Bottom of the lowest band, from local energies, in a hexagonal lattice with space group P3̄c1

A particle in the infinite continuum has H = −∇² + V, where

V = −0.2 C₁ + 0.2 C₂
C₁ = cos(x + 2z) + cos(y − 2z) + cos(x − y − 2z)
C₂ = [sin(2x − y) − sin(x − 2y) − sin(x + y)] sin z

The coordinates are the phases bᵢ·r of the cell's reciprocal basis, so ∇² = ∂x² + ∂x∂y + ∂y² + 0.5∂z², with energies in units of ħ²b₁²/2m. Reciprocal vectors G = (h, j, l) have integer entries, and |G|² = h² + hj + j² + 0.5l². Bound the least energy E₀, which is measured from V's mean.

Bounds are rounded outwards (lower ones down, upper ones up). Percentages come from the printed numbers.

Term by term V ≥ −(0.2×3 + 0.2×3) = −1.2, and subdividing the cell proves V ≥ v = −0.601. To improve on E₀ ≥ −0.601, write H = (∇ + ∇S)†·(∇ + ∇S) + ε, with S real and periodic. Here ε = V + ∇²S − |∇S|² is the local energy of exp(−S). The first term is nonnegative and annihilates exp(−S), so min ε ≤ E₀ ≤ max ε (Barta).

Build S from C₁ and C₂. Each symmetrized wave C below has −∇²C = tC, so its coefficient in ∇Cᵢ·∇Cⱼ is that in CᵢCⱼ times (tᵢ + tⱼ − t)/2.

wave | t | size at most
C₁ | 3 | 3
C₂ | 3.5 | 3
C₃ = cos 2z | 2 | 1
C₄ = cos(2x − y) + cos(x − 2y) + cos(x + y) | 3 | 3
C₅ = [cos(2x − y) + cos(x − 2y) + cos(x + y)] cos 2z | 5 | 3
C₆ = cos(3x − 2y − z) − cos(3x − y + z) − cos(2x − 3y − z) + cos(2x + y + z) + cos(x − 3y + z) − cos(x + 2y − z) | 7.5 | 6
C₇ = cos 3x + cos 3y + cos(3x − 3y) | 9 | 3
C₈ = cos(x − 4z) + cos(y + 4z) + cos(x − y + 4z) | 9 | 3
C₉ = cos(3x + 2z) + cos(3y − 2z) + cos(3x − 3y − 2z) | 11 | 3
C₁₀ = cos(3x − 2z) + cos(3y + 2z) + cos(3x − 3y + 2z) | 11 | 3
C₁₁ = cos(3x − 2y − 3z) − cos(3x − y + 3z) − cos(2x − 3y − 3z) + cos(2x + y + 3z) + cos(x − 3y + 3z) − cos(x + 2y − 3z) | 11.5 | 6
C₁₂ = cos(4x − 2y) + cos(2x − 4y) + cos(2x + 2y) | 12 | 3
C₁₃ = cos(2x + 4z) + cos(2y − 4z) + cos(2x − 2y − 4z) | 12 | 3
C₁₄ = [cos(4x − 2y) + cos(2x − 4y) + cos(2x + 2y)] cos 2z | 14 | 3

C₁² = 3/2 + C₄ + C₈ + (1/2) C₁₃, so |∇C₁|² = 9/2 + (3/2) C₄ − (3/2) C₈ − (3/2) C₁₃
C₁C₂ = −(1/4) C₆ + (1/4) C₁₁, so ∇C₁·∇C₂ = (1/8) C₆ − (5/8) C₁₁
C₂² = 3/4 − (3/4) C₃ − (1/2) C₄ + (1/2) C₅ + (1/2) C₇ − (1/4) C₉ − (1/4) C₁₀ − (1/4) C₁₂ + (1/4) C₁₄, so |∇C₂|² = 21/8 − (15/8) C₃ − C₄ + (1/2) C₅ − (1/2) C₇ + (1/2) C₉ + (1/2) C₁₀ + (5/8) C₁₂ − (7/8) C₁₄

For S = s₁C₁ + s₂C₂, ε has mean −4.5 s₁² − 2.625 s₂², and its terms include C₁ times −0.2 − 3 s₁ and C₂ times 0.2 − 3.5 s₂.

The coefficients −1/15 and 2/35 would make ∇²S cancel V. Tuned for a term-by-term estimate, S = −0.067 C₁ + 0.057 C₂ gives
ε = −0.028729125 + 0.001 C₁ + 0.0005 C₂ + 0.006091875 C₃ − 0.0034845 C₄ − 0.0016245 C₅ + 0.00095475 C₆ + 0.0016245 C₇ + 0.0067335 C₈ − 0.0016245 C₉ − 0.0016245 C₁₀ − 0.00477375 C₁₁ − 0.002030625 C₁₂ + 0.0067335 C₁₃ + 0.002842875 C₁₄.
The waves add up to at most 0.12994 in size, so E₀ ≥ −0.1587.

Tuned for the true minimum, S = −0.063 C₁ + 0.055 C₂ gives
ε = −0.025801125 − 0.011 C₁ + 0.0075 C₂ + 0.005671875 C₃ − 0.0029285 C₄ − 0.0015125 C₅ + 0.00086625 C₆ + 0.0015125 C₇ + 0.0059535 C₈ − 0.0015125 C₉ − 0.0015125 C₁₀ − 0.00433125 C₁₁ − 0.001890625 C₁₂ + 0.0059535 C₁₃ + 0.002646875 C₁₄.
Subdivision proves −0.0753 ≤ ε ≤ 0.034 everywhere.

Since min ε is concave in S, it can be maximized numerically, and then proved by subdivision. The listed waves join S in order of their terms' sizes in the last ε above. The shortfall is measured from the upper end of −0.028435 ≤ E₀ ≤ −0.028434, which Ritz's method and a Schur complement give in 538 fully symmetric functions (the ground state is positive, so it has that symmetry).

waves in S | rounded coefficients of C₁, C₂ | E₀ ≥ | relative shortfall | time
C₁ and C₂ | −0.063, 0.054 | −0.0753 | 165% | 68 ms
+ C₈, C₁₁ | −0.063, 0.054 | −0.0640 | 125% | 0.5 s
+ C₄, C₁₃, C₁₄ | −0.066, 0.056 | −0.0424 | 49% | 2.8 s
+ C₃, C₅, C₆, C₇, C₉, C₁₀, C₁₂ | −0.066, 0.057 | −0.0308 | 8.3% | 0.9 s
+ 14 more from the previous row's ε | −0.066, 0.057 | −0.02905 | 2.2% | 1.6 s

Add one wave to C₁ and C₂ and optimize again, for six of the twelve others. C₄ with a rounded coefficient of −0.0013 gives E₀ ≥ −0.0643 (removing 23% of the shortfall), C₈ with 0.00044 gives −0.0642 (24%) and C₁₃ with 0.00050 gives −0.0591 (35%). C₃, C₁₁ and C₁₄ each remove little or nothing.

Second-order perturbation theory gives −0.2²×(3/2)/3 − 0.2²×(3/4)/3.5 ≈ −0.028571, which is provably too low, by about 0.48% of |E₀|.